Boundary terms in a cluster bound for the spinless t–V model on a chain with hexagons and four sites per cell at n = 1/2

Spinless fermions move on an infinite one-dimensional lattice with sites A, B, C and D in each cell. Each cell's bonds, with the far end's cell offset in brackets, are of three types:
  α: A–D, B–C
  β: C–D, A–B(1)
  γ: B–C(1), D–A(1)
Each site has three bonds.

  H = Σ_bonds [−t T_ij + V q_i q_j],

with T_ij = c†_i c_j + h.c. and q_i = n_i − ½. Here t = 1 and V = 1. There are n = 1/2 fermions per site, or 2 per cell, and e is the ground-state energy per site.

Take the cluster A0 B0 D0 B1 C1 D1 C2, with sites numbered 1 to 7 in that order. Sites are named by position, so B1 is site B of cell 1. Which equalities between the means of equivalent operators raise its lower bound on e most, starting from equal weights?

Bounds are rounded outwards (lower ones down, upper ones up). Gaps and percentages come from the printed numbers.

Averaging a ground state over the lattice's symmetries keeps its energy and gives equivalent terms equal means. All sites are equivalent. So if a cluster operator h has the same total coefficient, for each type of term, as one cell of H, then 4e = ⟨h⟩, which is at least the lowest level λ of h over all sectors of particle number. Particle–hole symmetry makes a chemical potential unnecessary. A cluster's means refer to the lowest state of h, or to a mixture if there are several. The cluster has the bonds α 13 45, β 14 56, γ 25 47. Equal weights give
  h = −(T_13 + T_14 + T_25 + T_45 + T_47 + T_56) + (q_1 q_3 + q_1 q_4 + q_2 q_5 + q_4 q_5 + q_4 q_7 + q_5 q_6),
and e ≥ −1.1414. The largest sector has 35 states. Some of the means that should agree are (uncertified)
  T_13 0.923, T_45 0.304;
  q_1 q_3 −0.220, q_4 q_5 −0.046;
  T_14 0.358, T_56 0.659;
  q_1 q_4 −0.058, q_5 q_6 −0.134;
  T_25 0.659, T_47 0.868;
  q_2 q_5 −0.134, q_4 q_7 −0.200.

Upper bounds come from trial states. Uncorrelated sites, filled at random, have energy 0. A Hartree–Fock state with about equal densities on all sites gives e ≤ −0.9074. Matrix-product states of bond dimension 16, 40 and 100 give e ≤ −0.9208, −0.9234 and −0.9235. A gap is the distance from a lower bound to −0.9235, relative to the energy 0.9235 gained over the uncorrelated sites.

If operators F and G are equivalent in the lattice, a multiple of F − G may be added to h, and the best one forces ⟨F⟩ = ⟨G⟩. For the five types of operator whose means disagree most, among simple ones on up to three orbitals, imposing just the most violated relation gives
  T_13 − T_45, with mean 0.619: e ≥ −1.0291;
  T_56 − T_14, with mean 0.301: e ≥ −1.1257;
  T_47 − T_25, with mean 0.209: e ≥ −1.1251;
  q_4 q_5 − q_1 q_3, with mean 0.174: e ≥ −1.0513;
  T_12 − T_67, with mean 0.166: e ≥ −1.1378.
Each step below makes such trials and keeps the best, reoptimizing all coefficients. An arrow is a translation, and ~ another symmetry.
step | F | G | their sites | ⟨F⟩, ⟨G⟩ before | both after | lower bound | its rise as a share of the starting gap
1 | T_13 | T_45 | A0 D0 ~ B1 C1 | 0.923, 0.304 | 0.521 | −1.0291 | 52%
2 | q_4 q_5 | q_1 q_3 | B1 C1 ~ A0 D0 | −0.092, −0.191 | −0.109 | −1.0102 | 8.7%
3 | q_7 T_46 | q_5 T_23 | C2 B1 D1 → C1 B0 D0 | 0.075, 0.001 | −0.001 | −1.0101 | 0.05%
4 | q_3 q_5 | q_6 q_7 | D0 C1 → D1 C2 | −0.019, −0.047 | −0.025 | −1.0090 | 0.5%
5 | q_3 q_5 | q_1 q_2 | D0 C1 ~ A0 B0 | −0.025, −0.044 | −0.028 | −1.0085 | 0.2%
6 | q_4 T_23 | q_6 T_34 | B1 B0 D0 ~ D1 D0 B1 | 0.012, 0.002 | 0.007 | −1.0083 | 0.1%
7 | q_4 T_26 | q_5 T_17 | B1 B0 D1 ~ C1 A0 C2 | 0.015, 0.008 | 0.012 | −1.0082 | 0.05%
8 | q_3 q_6 | q_5 q_7 | D0 D1 ~ C1 C2 | 0.047, 0.031 | 0.030 | −1.0081 | 0.05%
9 | q_3 T_24 | q_4 T_36 | D0 B0 B1 ~ B1 D0 D1 | −0.004, −0.011 | −0.008 | −1.0081 | 0%

At step 2 the largest mismatch, 0.279 between T_35 and T_67, would have gained 0.0041, against 0.0189 for the one kept. Steps 3, 4, 5, 6, 7, 8 and 9 bring in operators that h did not contain. Rounded to three decimals, the final certificate adds to h
  0.996(T_13 − T_45) + 0.954(q_4 q_5 − q_1 q_3) + 0.055(q_7 T_46 − q_5 T_23) + 0.168(q_3 q_5 − q_6 q_7) + 0.255(q_3 q_5 − q_1 q_2) + 0.088(q_4 T_23 − q_6 T_34) + 0.141(q_4 T_26 − q_5 T_17) + 0.024(q_3 q_6 − q_5 q_7) + 0.046(q_3 T_24 − q_4 T_36).
With 0, 1, 2, … fermions the lowest levels are about 1.50, −3.07, −4.032, −4.032, −4.032, −4.032, −3.07, 1.50. The proved minimum gives e ≥ −4.0324/4 = −1.0081.

Optimizing the weights of H's terms imposes 6 relations and gives −1.0102. Whole families add to that:
family | more relations | lower bound | share of that gap closed
+ q_i q_j | 8 | −1.0083 | 2.2%
+ q_k T_ij | 21 | −1.0089 | 1.5%
+ the families on up to two orbitals together | 10 | −1.0081 | 2.4%
+ the families on up to three orbitals together | 31 | −1.0079 | 2.7%
The single families' largest mismatches at the optimized weights are q_3 q_5 −0.019 against q_6 q_7 −0.049; q_4 T_23 0.017 against q_6 T_34 −0.005.
The family T_ij, with two relations, gains next to nothing alone and has no row. The last row took 0.6 s from a warm start, and the nine chosen relations reach 99.9% of its gain over their starting point.

The gap 0.0844 of the best bound splits among the terms of H by the difference of their uncertified means:
term | coefficient per site | mean in the bound | in the best trial state | part of the gap
T_ij on α bonds | −0.5 | 0.55960 | 0.57166 | −0.0060
q_i q_j on α bonds | 0.5 | −0.10623 | −0.10698 | −0.0004
T_ij on β bonds | −0.5 | 0.56502 | 0.54205 | 0.0115
q_i q_j on β bonds | 0.5 | −0.10703 | −0.09919 | 0.0039
T_ij on γ bonds | −0.5 | 0.56974 | 0.45045 | 0.0596
q_i q_j on γ bonds | 0.5 | −0.10809 | −0.07685 | 0.0156
These approximate parts add up to 0.0842.

Result: −1.0079 ≤ e ≤ −0.9235, a gap of 9.1%. The lower bound comes from adding the families on up to three orbitals together, by a separate certificate that is not shown. The best mean-field energy found, −0.9074, is too high by 0.0161 to 0.1005.